C₅²⁹⁺ as a bow tie: a lower bound from the local energy of a combination of Slater functions

An electron moves around these fixed nuclei, with positions (x, y, z) in bohr:
  1: charge 6 at (0, 0, 0)
  2: charge 6 at (0.244, 0.112, 0)
  3: charge 6 at (0.244, −0.112, 0)
  4: charge 6 at (−0.244, 0.112, 0)
  5: charge 6 at (−0.244, −0.112, 0)
E is the ground-state energy. In atomic units, without the constant repulsion between the nuclei, H = −∇²/2 + V, where V is the sum over the nuclei of −(charge)/(distance from the nucleus). Write Δ for ∇².
A variational calculation with many Gaussians gives E ≈ −107.32 (computed). The task is to prove a lower bound without a basis set.

Terms that are alike share a coefficient, and are written as sums:
  Σ is over all the nuclei
  Σ_A is over nucleus 1
  Σ_B is over nuclei 2, 3, 4 and 5
  Σ_K is over the pairs (2, 3) and (4, 5), 0.22 apart
  Σ_L is over the pairs (1, 2), (1, 3), (1, 4) and (1, 5), 0.27 apart
Inside a sum, a is the electron's distance from the first nucleus and b from the second. So |∇a| = 1 and Δa = 2/a, and c = ∇a·∇b is the cosine of the angle between the directions to the two nuclei. Also r² = x² + y² + z².

For a positive function P, which may have cusps but no kink across a surface, the local energy of φ = P is
  W = Hφ/φ = V − ΔP/(2P).
For any state ψ, integration by parts gives ⟨ψ|H − W|ψ⟩ = ∫|∇ψ − ψ∇φ/φ|²/2 ≥ 0, so E ≥ inf W (Barta's inequality). If P is a linear combination of fixed functions, W ≥ a given bound is one linear constraint on the coefficients for each point, so the best bound comes from linear programs, and needs no integrals. Only a few constraints are active. Adding a multiple of f to P changes W at the rate ((V − W)f − Δf/2)/P. The sum of these rates, weighted by the active constraints' Lagrange multipliers, is the rate at which the best bound starts to change, so it gives the coefficient's sign. The exception is an f that outgrows P far away, as a negative coefficient would then make P negative. Limits are for ε → 0⁺. Where W diverges, the constraint is that its leading coefficient is not negative, and the rates are those of that coefficient. The rates use the printed coefficients. Multipliers and optimized values are only computed. The multipliers add up to 1, apart from those where W diverges, and negligible ones are left out. “Proved” means that P > 0 and W ≥ the bound were verified for all configurations by interval arithmetic on boxes, with 1/r as a coordinate far away, and with each pole bounded through its coefficient. Proved bounds are rounded down, and the gaps and their percentages come from the bounds and E as printed.

Far away, W tends to −k²/2 if P falls off as exp(−kr), so the bound can only approach E if k ≤ √(−2E) ≈ 14.7. Start with equal orbitals on all the nuclei, P = Σ(exp(−12a)). At a nucleus, W has a pole with coefficient 12/P minus the charge. For one nucleus of each kind:
  nucleus 1: P ≈ 1.160, coefficient 4.345
  nucleus 2: P ≈ 1.112, coefficient 4.791
No pole is negative, and E ≥ −144 is proved, which leaves a gap of 37 to the computed E. W is lowest at (0.14, 0, 0), 0.14 from nucleus 1, which is constraint (1).

Each new term comes from a scan of simple ones, with exponents and constants sized from the variational calculation. Every candidate in turn is added, with all the coefficients roughly optimized, and is set aside if that fails or makes them very large. One of the rest is picked by how close its bound comes to the computed E, with a penalty for a long formula. The other candidates shown are sampled afterwards, favouring those that gain, but leaving out any that beat it or nearly tie. Pairs of the candidates shown are tried too, though some may be skipped. A pair is kept only if it looks clearly better than those tried that include the term picked and have no tiny coefficient. The search also tries dropping a term that it added earlier. These tries are reported only when they are adopted.

Round 1. About 70 candidates are tried for a term βf, including these:
  f = Σ_L(exp(−12a)/(0.2 + b)), Δf = Σ_L((−24/(a(0.2 + b)) + 144/(0.2 + b) − 2/(b(0.2 + b)²) + 24c/(0.2 + b)² + 2/(0.2 + b)³) exp(−12a)).
  f = Σ_A(a² exp(−20a)), Δf = Σ_A((6 − 120a + 400a²) exp(−20a)).
  f = Σ_L((b − a) exp(−12b)), Δf = Σ_L((−2/a + 2/b − 48 + 24a/b − 144a + 144b + 24c) exp(−12b)).
  f = y² exp(−12√(0.03 + r²))/(0.03 + r²), Δf = (2/(0.03 + r²) − 84y²/((0.03 + r²)√(0.03 + r²)) − 14y²/(0.03 + r²)² + 144r²y²/(0.03 + r²)² + 60r²y²/((0.03 + r²)²√(0.03 + r²)) + 8r²y²/(0.03 + r²)³) exp(−12√(0.03 + r²)).
With all the coefficients optimized again:
  f | rate at (1) | best β | bound
  Σ_L(exp(−12a)/(0.2 + b)) | 67 | 0.16 | −140
  Σ_A(a² exp(−20a)) | 0.16 | 110 | −136
  Σ_L((b − a) exp(−12b)) | 12 | 2.0 | −122
  y² exp(−12√(0.03 + r²))/(0.03 + r²) | −2.7 | −0.76 | −142
Keep Σ_L((b − a) exp(−12b)), so that P = Σ(exp(−12a)) + β Σ_L((b − a) exp(−12b)).
With β = 2, E ≥ −122.4 is proved, which leaves a gap of 15.

Round 2. About 70 candidates are tried for a term γf, including these:
  f = Σ_K(exp(−2.4a − 9.6b) + exp(−9.6a − 2.4b)), Δf = Σ_K((−4.8/a − 19.2/b + 5.76(17 + 8c)) exp(−2.4a − 9.6b) + (−19.2/a − 4.8/b + 5.76(17 + 8c)) exp(−9.6a − 2.4b)).
  f = Σ_A(exp(−20a)), Δf = Σ_A((400 − 40/a) exp(−20a)).
  f = Σ_K((a + b)² exp(−6a − 6b)), Δf = Σ_K((4(a + b)/a − 12(a + b)²/a + 4(a + b)/b − 12(a + b)²/b + 4(1 + c) − 48(1 + c)(a + b) + 72(1 + c)(a + b)²) exp(−6a − 6b)). It outgrows P far away, so γ ≥ 0.
  f = Σ_L(b² exp(−12a)), Δf = Σ_L((6 − 24b²/a + 144b² − 48bc) exp(−12a)). It outgrows P far away, so γ ≥ 0.
  f = Σ_A(a² exp(−20a)).
  f = Σ_B(a³ exp(−12a)), Δf = Σ_B((12a − 96a² + 144a³) exp(−12a)). It outgrows P far away, so γ ≥ 0.
  f = Σ_A(a exp(−12a)), Δf = Σ_A((2/a − 48 + 144a) exp(−12a)). It outgrows P far away, so γ ≥ 0.
With all the coefficients optimized again:
  f | best γ | bound
  Σ_K(exp(−2.4a − 9.6b) + exp(−9.6a − 2.4b)) | −0.13 | −121.6
  Σ_A(exp(−20a)) | −0.35 | −118.5
  Σ_K((a + b)² exp(−6a − 6b)) | no gain (meaning under about 1% of what is left to gain)
  Σ_L(b² exp(−12a)) | 0.51 | −121.7
  Σ_A(a² exp(−20a)) | 50 | −115.8
  Σ_B(a³ exp(−12a)) | no gain
  Σ_A(a exp(−12a)) | 4.9 | −117.4
Keep Σ_A(a² exp(−20a)), so that P = Σ(exp(−12a)) + β Σ_L((b − a) exp(−12b)) + γ Σ_A(a² exp(−20a)).
With γ = 50 and β = 1.96, E ≥ −115.9 is proved, which leaves a gap of 8.6.
At the optimum, the active constraints are:
  (1) (0.29, 0, 0), 0.12 from nuclei 2 and 3: multiplier 0.58
  (2) (0.142, 0, 0.062), 0.15 from nucleus 1: multiplier 0.35
  (3) (0.29, 0.12, 0), 0.047 from nucleus 2: multiplier 0.07

Round 3. About 60 candidates are tried for a term δf, including these:
  f = Σ_A(exp(−12a)), Δf = Σ_A((144 − 24/a) exp(−12a)).
  f = Σ_K(exp(−6a − 6b)), Δf = Σ_K((−12/a − 12/b + 72 + 72c) exp(−6a − 6b)).
  f = Σ_K(exp(−12b)/(0.5 + a) + exp(−12a)/(0.5 + b)), Δf = Σ_K((−24/(a(0.5 + b)) + 144/(0.5 + b) − 2/(b(0.5 + b)²) + 24c/(0.5 + b)² + 2/(0.5 + b)³) exp(−12a) + (−24/(b(0.5 + a)) + 144/(0.5 + a) − 2/(a(0.5 + a)²) + 24c/(0.5 + a)² + 2/(0.5 + a)³) exp(−12b)).
  f = Σ_K((a − b)² exp(−6a − 6b)), Δf = Σ_K((4(a − b)/a − 12(a − b)²/a − 4(a − b)/b − 12(a − b)²/b + 4(1 − c) + 72(1 + c)(a − b)²) exp(−6a − 6b)).
With all the coefficients optimized again:
  f | rates at (1), (2), (3) | weighted sum | best δ | bound
  Σ_A(exp(−12a)) | −4.8, −6.1, −7.3 | −5.4 | −0.18 | −114.8
  Σ_K(exp(−6a − 6b)) | 40, 1.6, 13 | 25 | 0.19 | −114.4
  Σ_K(exp(−12b)/(0.5 + a) + exp(−12a)/(0.5 + b)) | 53, −18, 200 | 38 | 0.051 | −114.6
  Σ_K((a − b)² exp(−6a − 6b)) | −2.2, −0.51, 3.2 | −1.2 | −4.1 | −114.2
Keep Σ_K((a − b)² exp(−6a − 6b)), so that P = Σ(exp(−12a)) + β Σ_L((b − a) exp(−12b)) + γ Σ_A(a² exp(−20a)) + δ Σ_K((a − b)² exp(−6a − 6b)).
With δ = −4, γ = 70 and β = 1.75, E ≥ −114.4 is proved, which leaves a gap of 7.1.

Round 4. So far k = 12. Try other values in P = Σ(exp(−ka)) + β Σ_L((b − a) exp(−kb)) + γ Σ_A(a² exp(−20a)) + δ Σ_K((a − b)² exp(−0.5ka − 0.5kb)), optimizing the coefficients for each:
  k = 10: −120.0
  k = 11: −116.0
  k = 12: −114.2
  k = 13: −120.9
  k = 14: −129.1
So k stays at 12.

Round 5. About 60 candidates are tried for a term ηf, including these:
  f = Σ_B(a exp(−12a)), Δf = Σ_B((2/a − 48 + 144a) exp(−12a)). It outgrows P far away, so η ≥ 0.
  f = Σ_L((a² − b²) exp(−20a)), Δf = Σ_L((−120a + 40b²/a + 400a² − 400b² + 80bc) exp(−20a)).
  f = Σ_L(exp(−2.4a − 9.6b)), Δf = Σ_L((−4.8/a − 19.2/b + 5.76(17 + 8c)) exp(−2.4a − 9.6b)).
  f = Σ_L(a² exp(−12b)), Δf = Σ_L((6 − 24a²/b + 144a² − 48ac) exp(−12b)). It outgrows P far away, so η ≥ 0.
  f = Σ_L(exp(−6a − 6b)), Δf = Σ_L((−12/a − 12/b + 72 + 72c) exp(−6a − 6b)).
With all the coefficients optimized again:
  f | best η | bound
  Σ_B(a exp(−12a)) | 0.11 | −114.1
  Σ_L((a² − b²) exp(−20a)) | no gain
  Σ_L(exp(−2.4a − 9.6b)) | 0.087 | −114.1
  Σ_L(a² exp(−12b)) | no gain
  Σ_L(exp(−6a − 6b)) | 3.1 | −111.1
Keep Σ_L(exp(−6a − 6b)), so that P = Σ(exp(−12a)) + β Σ_L((b − a) exp(−12b)) + γ Σ_A(a² exp(−20a)) + δ Σ_K((a − b)² exp(−6a − 6b)) + η Σ_L(exp(−6a − 6b)).
With η = 3, δ = −20, γ = 90 and β = 0.2, E ≥ −111.3 is proved, which leaves a gap of 4.0.
At the optimum, the active constraints are:
  (1) (0, 0.24, 0), 0.24 from nucleus 1: multiplier 0.72
  (2) (0.259, 0.078, 0.074), 0.083 from nucleus 2: multiplier 0.26
  (3) (0, 0, 0.04), 0.040 from nucleus 1: multiplier 0.02

Round 6. The term Σ_L((b − a) exp(−12b)) now adds little, as the others alone can reach −111.1.
Drop it, so that P = Σ(exp(−12a)) + γ Σ_A(a² exp(−20a)) + δ Σ_K((a − b)² exp(−6a − 6b)) + η Σ_L(exp(−6a − 6b)).
With η = 3.2, δ = −22 and γ = 90, E ≥ −111.2 is proved, which leaves a gap of 3.9.
At the optimum, the active constraints are:
  (1) (0, 0.24, 0), 0.24 from nucleus 1: multiplier 0.66
  (2) (0.25, 0.08, 0.08), 0.086 from nucleus 2: multiplier 0.32
  (3) (0, 0, 0.04), 0.040 from nucleus 1: multiplier 0.02

Round 7. About 60 candidates are tried for a term βf, including these:
  f = x² exp(−12√(0.03 + r²))/(0.03 + r²), Δf = (2/(0.03 + r²) − 84x²/((0.03 + r²)√(0.03 + r²)) − 14x²/(0.03 + r²)² + 144r²x²/(0.03 + r²)² + 60r²x²/((0.03 + r²)²√(0.03 + r²)) + 8r²x²/(0.03 + r²)³) exp(−12√(0.03 + r²)).
  f = Σ_B(a³ exp(−12a)). It outgrows P far away, so β ≥ 0.
  f = Σ_L(ab exp(−6a − 6b)), Δf = Σ_L((2a/b + 2b/a − 12a(2 + c) − 12b(2 + c) + 2c + 72ab(1 + c)) exp(−6a − 6b)). It outgrows P far away, so β ≥ 0.
  f = Σ_A(a² exp(−40a)), Δf = Σ_A((6 − 240a + 1600a²) exp(−40a)).
  f = Σ_L(exp(−10a − 10b)), Δf = Σ_L((−20/a − 20/b + 200 + 200c) exp(−10a − 10b)).
With all the coefficients optimized again:
  f | rates at (1), (2), (3) | weighted sum | best β | bound
  x² exp(−12√(0.03 + r²))/(0.03 + r²) | −0.57, 0.034, −1.3 | −0.39 | −0.88 | −110.9
  Σ_B(a³ exp(−12a)) | 0.14, −0.10, −0.11 | 0.058 | 3.6 | −111.0
  Σ_L(ab exp(−6a − 6b)) | 0.60, −0.15, −1.1 | 0.33 | 3.9 | −110.5
  Σ_A(a² exp(−40a)) | −0.0023, −0.00053, 0.023 | −0.0012 | no gain
  Σ_L(exp(−10a − 10b)) | −1.5, −0.86, 2.8 | −1.2 | −1.0 | −110.1
Keep Σ_L(exp(−10a − 10b)), so that P = Σ(exp(−12a)) + γ Σ_A(a² exp(−20a)) + δ Σ_K((a − b)² exp(−6a − 6b)) + η Σ_L(exp(−6a − 6b)) + β Σ_L(exp(−10a − 10b)).
With β = −1, η = 3, δ = −22 and γ = 50, E ≥ −110.2 is proved, which leaves a gap of 2.9.

In all, P = Σ(exp(−12a)) + 50 Σ_A(a² exp(−20a)) − 22 Σ_K((a − b)² exp(−6a − 6b)) + 3 Σ_L(exp(−6a − 6b)) − Σ_L(exp(−10a − 10b))
gives E ≥ −110.2. The gap is 2.7% of the binding energy, −E.